A sum of squares for the XYZ model on a triangle with three tails

Each site has a spin ½ with Pauli matrices X, Y, Z, and a string is a product of these. Enclose the lowest eigenvalue E₀ of
  (a) H = 3X₁X₂ + 3X₁X₃ − X₁X₄ + 3X₂X₃ − X₂X₅ − X₃X₆ − Y₁Y₂ − Y₁Y₃ + Y₁Y₄ − Y₂Y₃ + Y₂Y₅ + Y₃Y₆ + 2Z₁Z₂ + 2Z₁Z₃ + Z₁Z₄ + 2Z₂Z₃ + Z₂Z₅ + Z₃Z₆
  (b) H = 3X₁X₂ + 3X₁X₃ + 4X₁X₄ + 3X₂X₃ + 4X₂X₅ + 4X₃X₆ + Y₁Y₂ + Y₁Y₃ + Y₁Y₄ + Y₂Y₃ + Y₂Y₅ + Y₃Y₆ + Z₁Z₂ + Z₁Z₃ + Z₁Z₄ + Z₂Z₃ + Z₂Z₅ + Z₃Z₆

Bounds are rounded outwards (lower ones down, upper ones up). Unless stated otherwise, percentages come from the rounded numbers as printed.

(a) Giving each term its own lowest eigenvalue, E₀ ≥ −27. The aim is to write the energy as a constant plus squares A†A, whose means cannot be negative. H is unchanged by the site permutations (1 2 3)(4 5 6) and (1 2)(4 5). Average the ground state over the group that these generate, and write ≃ between operators that then have equal means. Then H ≃ 9X₁X₂ − 3X₁X₄ − 3Y₁Y₂ + 3Y₁Y₄ + 6Z₁Z₂ + 3Z₁Z₄. In A†A, two strings with real coefficients leave a cross term only if they commute, and a relative factor i reverses that. Take
  A₁ = 1 + X₁X₂ + X₁X₃ + 2X₂X₃ − 2Y₂Y₃ + Z₂Z₃ − iZ₁Y₂X₃ + iX₁Y₂Z₃ − iZ₁X₂Y₃ + iX₁Z₂Y₃
    A₁†A₁ = 16 + 12X₁X₂ + 12X₁X₃ + 12X₂X₃ − 4Y₂Y₃ + 8Z₂Z₃ − 4Y₁Y₃ − 4Y₁Y₂ + 8Z₁Z₂ + 8Z₁Z₃ ≃ 16 + 36X₁X₂ − 12Y₁Y₂ + 24Z₁Z₂
  A₂ = X₁ − X₄ − iY₁Z₄ + iZ₁Y₄
    A₂†A₂ = 4 − 4X₁X₄ + 4Z₁Z₄ + 4Y₁Y₄
Let W = A₁†A₁ + 3A₂†A₂, and compare it with the energy term by term:
operator | coefficient in W | in 4H
X₁X₂ | 36 | 36
X₁X₄ | 3·(−4) = −12 | −12
Y₁Y₂ | −12 | −12
Y₁Y₄ | 3·4 = 12 | 12
Z₁Z₂ | 24 | 24
Z₁Z₄ | 3·4 = 12 | 12
1 | 16 + 3·4 = 28 | 0
So 4H ≃ W − 28. As ⟨W⟩ ≥ 0, E₀ ≥ −7.

For an upper bound, take these blocks side by side (unnormalized, with Z = 1 on ↑):
  |↑↑↑⟩ − 2|↑↑↓⟩ + 2|↑↓↑⟩ − 3|↑↓↓⟩ on sites 1, 2 and 3, with ⟨X₁⟩ = ⟨Y₁⟩ = ⟨Y₂⟩ = ⟨Y₃⟩ = ⟨X₁X₂⟩ = ⟨X₁X₃⟩ = ⟨Y₁Y₂⟩ = ⟨Y₁Y₃⟩ = 0, ⟨Z₁⟩ = 1, ⟨X₂⟩ = 8/9, ⟨Z₂⟩ = ⟨Z₃⟩ = ⟨Z₁Z₂⟩ = ⟨Z₁Z₃⟩ = −4/9, ⟨X₃⟩ = −8/9, ⟨X₂X₃⟩ = −7/9, ⟨Y₂Y₃⟩ = −1/9, ⟨Z₂Z₃⟩ = 1/9
  |↓⟩ on site 4, with ⟨X₄⟩ = ⟨Y₄⟩ = 0, ⟨Z₄⟩ = −1
  3|↑⟩ + 2|↓⟩ on site 5, with ⟨X₅⟩ = 12/13, ⟨Y₅⟩ = 0, ⟨Z₅⟩ = 5/13
  3|↑⟩ − 2|↓⟩ on site 6, with ⟨X₆⟩ = −12/13, ⟨Y₆⟩ = 0, ⟨Z₆⟩ = 5/13
A term's mean is the product of its parts' means in the blocks. This gives ⟨H⟩ = 3·(−7/9) − (8/9)·(12/13) − (−8/9)·(−12/13) + 1/9 + 2·(−4/9) + 2·(−4/9) − 1 + 2·(1/9) + (−4/9)·(5/13) + (−4/9)·(5/13) = −791/117 ≤ −6.7606.

Hence −7 ≤ E₀ ≤ −6.7606, a gap of 3.5% of the trial energy's depth below the spectrum's mean (at 0). Numerically (uncertified) E₀ ≈ −7.0000, so the upper bound has all of the slack.

(b) Term by term, E₀ ≥ −33. Average as before. Then H ≃ 9X₁X₂ + 12X₁X₄ + 3Y₁Y₂ + 3Y₁Y₄ + 3Z₁Z₂ + 3Z₁Z₄. Take
  A₁ = 7 + 7X₃X₆ + Y₁Y₃ + Y₂Y₃ + Z₁Z₃ + Z₂Z₃
    A₁² = 102 + 98X₃X₆ + 14Y₁Y₃ + 14Y₂Y₃ + 14Z₁Z₃ + 14Z₂Z₃ + 2Y₁Y₂ − 2X₁X₃ − 2X₂X₃ + 2Z₁Z₂ ≃ 102 + 98X₁X₄ + 30Y₁Y₂ + 30Z₁Z₂ − 4X₁X₂
  A₂ = 10 + 5X₁X₂ + 5X₁X₃ + 4Y₁Y₄ + 4Z₁Z₄
    A₂² = 182 + 100X₁X₂ + 100X₁X₃ + 80Y₁Y₄ + 80Z₁Z₄ + 50X₂X₃ − 32X₁X₄ ≃ 182 + 250X₁X₂ + 80Y₁Y₄ + 80Z₁Z₄ − 32X₁X₄
Let W = 8A₁² + 3A₂²:
operator | in W | in 80H
X₁X₂ | 8·(−4) + 3·250 = 718 | 720
X₁X₄ | 8·98 + 3·(−32) = 688 | 960
Y₁Y₂ | 8·30 = 240 | 240
Y₁Y₄ | 3·80 = 240 | 240
Z₁Z₂ | 8·30 = 240 | 240
Z₁Z₄ | 3·80 = 240 | 240
1 | 8·102 + 3·182 = 1362 | 0
So 80H ≃ W − 1362 + 2X₁X₂ + 272X₁X₄. As ⟨W⟩ ≥ 0 and no string's mean exceeds 1 in size, E₀ ≥ (−1362 − 2 − 272)/80 = −20.45.

For an upper bound, take these blocks side by side:
  |↑↓⟩ − |↓↑⟩ on sites 1 and 4, with ⟨X₁⟩ = ⟨Y₁⟩ = ⟨Z₁⟩ = 0, ⟨X₁X₄⟩ = ⟨Y₁Y₄⟩ = ⟨Z₁Z₄⟩ = −1
  |↑↑⟩ − 2|↑↓⟩ + 2|↓↑⟩ − |↓↓⟩ on sites 2 and 5, with ⟨X₂⟩ = 4/5, ⟨Y₂⟩ = ⟨Z₂⟩ = 0, ⟨X₂X₅⟩ = −1, ⟨Y₂Y₅⟩ = ⟨Z₂Z₅⟩ = −3/5
  |↑↑⟩ + 2|↑↓⟩ − 2|↓↑⟩ − |↓↓⟩ on sites 3 and 6, with ⟨X₃⟩ = −4/5, ⟨Y₃⟩ = ⟨Z₃⟩ = 0, ⟨X₃X₆⟩ = −1, ⟨Y₃Y₆⟩ = ⟨Z₃Z₆⟩ = −3/5
This gives ⟨H⟩ = 4·(−1) + 3·(4/5)·(−4/5) + 4·(−1) + 4·(−1) − 1 − 3/5 − 3/5 − 1 − 3/5 − 3/5 = −18.32.

Hence −20.45 ≤ E₀ ≤ −18.32, a gap of 12% of the trial energy's depth below the spectrum's mean (at 0). Numerically E₀ ≈ −20.0820, so the upper bound has 83% of the slack. Of the unrounded lower bound's slack in the ground state, in shares rounded to add up, the squares in turn hold 14%, 60%, and the leftover terms 26%.